Barta's bound for the Heisenberg model on an 18-site fragment of the honeycomb lattice

For 18 spins 1/2, H = Σ Sᵢ·Sⱼ over 21 bonds: 1–2, 2–3, 2–5, 3–6, 4–5, 4–8, 5–9, 6–7, 6–10, 7–11, 8–12, 9–10, 9–13, 10–14, 11–15, 12–13, 13–16, 14–15, 14–17, 16–17, 17–18. Bound the lowest energy E with total Sᶻ = 0, and the step from E to the lowest energy with Sᶻ = 1.

Bounds are rounded outwards (lower ones down, upper ones up) unless marked “about”. Errors and the step's range come from the printed bounds.

Rotating the sublattice {1,3,5,7,8,10,13,15,17} by π about z (Marshall) makes every exchange element −1/2, so E ≥ min Hψ/ψ for any ψ > 0 on the 48,620 configurations with 9 spins down. By Lieb–Mattis the ground state has spin (9 − 9)/2 = 0, so E is its energy. If a counts antiparallel bonds, ψ = 1 has Hψ/ψ = 5.25 − a. As a is at most 21 and averages 21×2×9×9/(18×17) = 189/17, −15.75 ≤ E ≤ −5.867.

Take ψ = tᵃ with t = 1.36. Exchanging an antiparallel bond's spins adds −½t^(the change in a) to the diagonal energy. The worst configuration at each a:
a | configurations | down spins of the worst | Hψ/ψ
21 | 2 | {1,3,5,7,8,10,13,15,17} | −5.25 − ½(6t⁻² + 8t⁻³ + 7t⁻⁴) ≥ −9.486
19 | 14 | {2,3,5,7,8,10,13,15,17} | −4.25 − ½(t² + 2t⁻¹ + 6t⁻² + 5t⁻³ + 5t⁻⁴) ≥ −9.257
18 | 76 | {1,3,5,7,8,10,13,14,17} | −3.75 − ½(t³ + 2 + t⁻¹ + 5t⁻² + 6t⁻³ + 3t⁻⁴) ≥ −9.359
17 | 248 | {1,3,5,7,8,9,13,15,17} | −3.25 − ½(t⁴ + 6t⁻¹ + 8t⁻² + 2t⁻³) ≥ −9.727
16 | 780 | {1,5…9,13,15,17} | −2.75 − ½(t² + t + 4 + 4t⁻¹ + 5t⁻² + t⁻³) ≥ −9.376
15 | 1968 | {2,3,5,7,8,13,14,15,17} | −2.25 − ½(t⁴ + t² + t + 3 + 3t⁻¹ + 4t⁻² + 2t⁻³) ≥ −9.648
14 | 3860 | {2,3,4,7,12,13,14,15,17} | −1.75 − ½(t⁴ + t² + t + 5 + 4t⁻¹ + 2t⁻²) ≥ −9.577
13 | 6296 | {2,3,5,7,12,13,14,15,17} | −1.25 − ½(t⁴ + 2t² + 2t + 4 + 3t⁻¹ + t⁻²) ≥ −9.544
12 | 7820 | {2,3,4,5,7,12,14,15,17} | −0.75 − ½(2t⁴ + t² + 3t + 3 + t⁻¹ + 2t⁻²) ≥ −9.545
11 | 8308 | {1,4,6,8,10,11,14,16,17} | −0.25 − ½(t⁴ + 2t³ + 3t² + 2t + t⁻¹ + 2t⁻²) ≥ −9.519
10 | 7604 | {2,3,4,5,7,14,15,16,17} | 0.25 − ½(2t⁴ + t³ + 3t² + t + 1 + t⁻¹ + t⁻²) ≥ −9.022
9 | 5756 | {1,4,6,7,8,10,14,16,17} | 0.75 − ½(t⁴ + 4t³ + 4t²) ≥ −9.691
8 | 3476 | {2,3,4,5,8,14,15,16,17} | 1.25 − ½(2t⁴ + 2t³ + 4t²) ≥ −8.386
7 | 1624 | {1,2,3,6,8,10,12,14,15} | 1.75 − ½(3t⁴ + 2t³ + 2t²) ≥ −7.747
6 | 604 | {1,2,4,5,8,9,10,14,15} | 2.25 − ½(3t⁴ + t³ + 2t²) ≥ −5.989
5 | 158 | {4,5,6,7,9,10,11,14,15} | 2.75 − ½(3t⁴ + t³ + t²) ≥ −4.565
4 | 20 | {1…6,8,9,10} | 3.25 − ½(2t⁴ + t³ + t²) ≥ −2.354
3 | 6 | {1,2,3,6,7,10,11,14,15} | 3.75 − ½(3t⁴) ≥ −1.382
So E ≥ −9.727. Raising t worsens the row a = 9, and lowering it a = 17. Numerically, those values of a hold 0.10% and 13% of the true state's weight.

For comparison, H is the sum of the stars of 1, 2 and 3 bonds around {1,3,5,7,8,10,13,15,17}, with the minima −(1 + 2)/4, −(2 + 2)/4 and −(3 + 2)/4, so E ≥ −0.75 − 4×1 − 4×1.25 = −9.75.

The eigenvector certifies −8.48416 ≤ E ≤ −8.48415. Barta's and Rayleigh's bounds, each optimized, with parameters counted after symmetry and errors relative to that upper end:
  tᵃ (1 parameter, 0.1 s): −9.726 (15%) and −8.111 (4.4%)
  a factor per bond (11 parameters, 0.3 s): −9.311 (9.7%) and −8.230 (3.0%)
  + pairs at distance 2 (27 parameters, 0.8 s): −9.150 (7.8%) and −8.328 (1.8%)
  + all pairs (72 parameters, 8 s): −8.834 (4.1%) and −8.421 (0.74%)
Rayleigh's best t is about 1.559, and at its unrounded value Barta's bound is about −14.6.

With 8 spins down, such functions give [−8.719, −8.265]. So by them alone the singlet–triplet gap lies between −8.719 + 8.421 = −0.298 and −8.265 + 8.834 = 0.569, which doesn't even show its sign. That sector's eigenvector certifies [−8.31784, −8.31783], and the two eigenvectors narrow the difference to [0.16631, 0.16633].